The second S° level of four bosons on a centre of charge 5, from its neighbours in Z

Four identical spinless bosons of unit mass and charge −1 move around a fixed charge Z = 5. In the continuum and in atomic units, H = Σᵢ(pᵢ²/2 − 5/rᵢ) + Σᵢ<ⱼ 1/rᵢⱼ. The sector S° has L = 0 and odd parity, with multiplets at E₁ ≤ E₂ ≤ …. Separate calculations give lower bounds on Y = E₁ + E₂ for two other values of the attracting charge Z, and for each two orthonormal trial states whose sums have kinetic energy at most T, ⟨Σ1/rᵢ⟩ at least A and repulsion at most B:
Z | Y ≥ | T | A | B
4 | −18.8983 | 18.8635 | 10.1348 | 2.8126
6 | −44.8519 | 44.8366 | 15.8423 | 5.3807
For Z = 5 it's also known that −15.2692 ≤ E₁ ≤ −15.2334.
What do these prove about E₂ at Z = 5, with no new integrals?

Bounds are rounded outwards (lower ones down, upper ones up), with square roots rounded up, and Y/Z² and the level without repulsion down. Gaps come from the printed bounds.

E₂ isn't a minimum over states, but by Ky Fan's principle Y is a minimum over orthonormal pairs (in one component of each multiplet), so each row gives an upper bound T − 5A + B. Shrinking all lengths by s makes that s²T − s(5A − B), whose least value is −(5A − B)²/(4T).
From Z = 4: 5A − B = 47.8614, so Y ≤ −28.9979 as it stands, and Y ≤ −30.3590 at s ≈ 1.2686.
From Z = 6: 5A − B = 73.8308, so Y ≤ −28.9942 as it stands, and Y ≤ −30.3936 at s ≈ 0.8233.

Without repulsion the sector begins with 1s2p3p4p and 1s2p3d4d at −17.7952, so Y ≥ −(205/144)Z² ≥ −35.5903. Gaps below are measured from −30.3936, relative to the 5.1967 between these two.

1. In lengths 1/Z, H/Z² has a unit attracting charge and a positive repulsion of strength 1/Z. So Y/Z² can only rise as Z falls, and Y ≥ (5/6)² × (−44.8519) ≥ −31.1472, a gap of 15%.
2. A minimum of linear functions of Z is concave, and lies above its chords. As 5 = (1/2)·4 + (1/2)·6, Y ≥ (1/2)(−18.8983) + (1/2)(−44.8519) ≥ −31.8751, a gap of 29%. Even −(205/144)Z² alone would lose (205/144) × 1 × 1 = 1.42 to this chord, against the 1.48 lost here.
3. Likewise Y/Z² is concave in 1/Z. As 1/5 = (2/5)/4 + (3/5)/6, Y ≥ 25[(2/5)(−1.1811438) + (3/5)(−1.2458862)] ≥ −30.4998, a gap of 2.0%.
4. By the dilation above, √(−Y) is a maximum of the linear functions (ZA − B)/(2√T), so it's convex in Z. Then √(−Y) ≤ (1/2) × 4.347218 + (1/2) × 6.697157, and Y ≥ −30.4946, a gap of 1.9%.
5. Its slope never exceeds the limit √(205/144), so Z = 4 alone gives √(−Y) ≤ 4.347218 + 1 × 1.193152, and Y ≥ −30.6957, a gap of 5.8%.

Thus −30.4946 ≤ Y ≤ −30.3936, by step 4. Subtracting the opposite bounds on E₁ gives −15.2612 ≤ E₂ ≤ −15.1244. That doesn't separate E₂ from E₁, and it's better to use E₂ ≥ max(Y/2, E₁) ≥ −15.2473. Uncertified, an interpolation of separate variational energies at Z = 4, 6, 10 and 18 gives Y ≈ −30.4211, and step 4 with those energies as inputs gives −30.4661. So of the gap of 0.1010, about 0.0275 is in the borrowed trial states, 0.0450 in the chord and 0.0285 in the given lower bounds.